Lattice gas on the flattened diamond lattice, with a hard core, V₃ and V₄

The infinite flattened diamond lattice has sites (0,0,0), (1,1,1), repeated with periods (0,0,4), (2,0,2) and (0,2,2), with metric R² = 7x² + 7y² + z². Each site has an occupation n = 0 or 1, and H = Σ V nᵢnⱼ, counting each pair once, with couplings labelled by symmetry class. No two particles may form a pair of class 1 or 2.

class | R² | example | pairs per site
1 | 15 | (0,0,0) to (1,1,1) | 2
2 | 16 | (0,0,0) to (0,0,4) | 1
3 | 23 | (0,0,0) to (−1,1,3) | 2
4 | 32 | (0,0,0) to (2,0,2) | 4

Bound the least energy per site E₀ at each density θ from 0 to close packing, for (V₃, V₄) = (−5, −2), (5, −2), (3, 1), (6, 5) and (4, 3).

With spatial averages θ = ⟨n⟩ and P = ⟨nᵢnⱼ⟩, the energy per site is E = 2V₃P₃ + 4V₄P₄. An inequality that holds in every state of a small cluster can be averaged over all the cluster's symmetry images. That makes it a linear constraint on these moments in any configuration, periodic or not. Below, a, b, c, … are the values on a cluster's sites, in order, and brackets give the classes of their pairs. Coexisting domains of two structures attain the chord between their points (θ, E). Kanamori's method proves a chord to be E₀ by writing E minus the chord as a sum of nonnegative terms.

For (−5, −2), E = −10P₃ − 8P₄. A search of periodic cells suggests these structures, with moments (θ, P₃, P₄):
I: the empty lattice; (0, 0, 0); E = 0
II: particles only where z ≡ 0 mod 3 (6-site cell, space group I4₁/amd); (1/3, 1/3, 0); E = −10/3
III: particles only where z ≡ 0, 2 mod 5 (10-site cell, space group I4₁/amd); (2/5, 1/5, 1/5); E = −18/5

On the triangle a (2,0,−2), b (0,0,0), c (1,1,1) [bc excluded; ac in class 3; ab in 4], the integer N = b+c−a has ⟨N⟩ = θ and ⟨N²⟩ = 3θ − 2P₃ − 2P₄, so N(N−1) ≥ 0 gives L₁ = θ − P₃ − P₄ ≥ 0.
Chord I–II is exact, as E + 10θ = 10L₁ + 2P₄ ≥ 0.
On the triangle a (0,0,0), b (1,1,1), c (2,0,2) [ab, bc excluded; ac in 4], (a+b+c−1)(a+b+c−2) ≥ 0 gives L₂ = 1 − 3θ + P₄ ≥ 0.
Chord II–III is exact, as E − (−4θ − 2) = 10L₁ + 2L₂ ≥ 0.
On (0,0,0), (2,0,2), (0,0,4) [ac excluded; ab, bc in 4], (a−b+c)(a−b+c−1) ≥ 0 gives L₃ = θ − 2P₄ ≥ 0.
Also 2/5 − θ = (2/5)L₂ + (1/5)L₃, so III is close-packed.

So at chemical potential μ the ground state has θ = 1/3 for −10 < μ < −4. A linear program at fixed θ also bounds E₀, starting from the range that the one-site moment leaves each term alone (Fréchet's inequalities). The table gives its bound at the θ of II and III as larger clusters are admitted, and the worst gap there, relative to |E| = 18/5 of III.

θ | 1/3 | 2/5 | gap
each term alone (Fréchet) | −6 | −36/5 | 100%
plus L on ≤ 3 sites | −10/3 | −18/5 | 0

For (5, −2), E = 10P₃ − 8P₄. The candidates are:
I: θ = 0, E = 0
IV: particles only where z ≡ 0, 2 mod 7 (14-site cell, space group I4₁/amd); (2/7, 0, 1/7); E = −8/7
III: θ = 2/5, E = 2/5

Chord I–IV is exact, as E + 4θ = 4L₃ + 10P₃ ≥ 0.
On the tetrahedron a (0,0,0), b (1,1,1), c (−1,1,3), d (0,0,4) [ab, ad, cd excluded; ac, bd in 3; bc in 4], N = a+b+c+d has ⟨N⟩ = 4θ and ⟨N²⟩ = 4θ + 4P₃ + 2P₄, so (N−1)(N−2) ≥ 0 gives L₄ = 1 − 4θ + 2P₃ + P₄ ≥ 0.
Chord IV–III is exact, as E − ((27/2)θ − 5) = (13/2)L₃ + 5L₄ ≥ 0.
So θ = 2/7 for −4 < μ < 27/2. At θ = 2/7 the linear program's bound, with Fréchet's inequalities always kept, drops from −8/7 to −16/7 without L₃. No other single L matters there.

For (3, 1), E = 6P₃ + 4P₄. The candidates are:
I: θ = 0, E = 0
V: particles only where z ≡ 0 mod 5 (10-site cell, space group I4₁/amd); (1/5, 0, 0); E = 0
IV: θ = 2/7, E = 4/7
III: θ = 2/5, E = 2

Chord I–V is exact, as E = 6P₃ + 4P₄ ≥ 0.
On a (0,0,0), b (1,1,1), c (2,0,2), d (1,−1,3), e (0,0,4) [ab, ae, bc, cd, de excluded; ad, be in 3; ac, bd, ce in 4], N = a+b+c+d+e has ⟨N⟩ = 5θ and ⟨N²⟩ = 5θ + 4P₃ + 6P₄, so (N−1)(N−2) ≥ 0 gives L₅ = 1 − 5θ + 2P₃ + 3P₄ ≥ 0.
Chord V–IV is exact, as E − ((20/3)θ − 4/3) = (4/3)L₅ + (10/3)P₃ ≥ 0.
Chord IV–III is exact, as E − ((25/2)θ − 3) = (5/2)L₄ + (1/2)L₅ ≥ 0.
So θ = 1/5 for 0 < μ < 20/3 and θ = 2/7 for 20/3 < μ < 25/2.

For (6, 5), E = 12P₃ + 20P₄. The candidates are:
I: θ = 0, E = 0
V: θ = 1/5, E = 0
II: θ = 1/3, E = 4
III: θ = 2/5, E = 32/5

Chord I–V is exact, as E = 12P₃ + 20P₄ ≥ 0.
Chord V–II is exact, as E − (30θ − 6) = 6L₅ + 2P₄ ≥ 0.
Chord II–III is exact, as E − (36θ − 8) = 2L₂ + 6L₅ ≥ 0.
So θ = 1/5 for 0 < μ < 30 and θ = 1/3 for 30 < μ < 36.

For (4, 3), E = 8P₃ + 12P₄. The candidates are:
I: θ = 0, E = 0
V: θ = 1/5, E = 0
III: θ = 2/5, E = 4

Chord I–V is exact, as E = 8P₃ + 12P₄ ≥ 0.
Chord V–III is exact, as E − (20θ − 4) = 4L₅ ≥ 0.
So θ = 1/5 for 0 < μ < 20.

The searches whose results were kept took 0.01 s, with candidate clusters and inequalities already listed.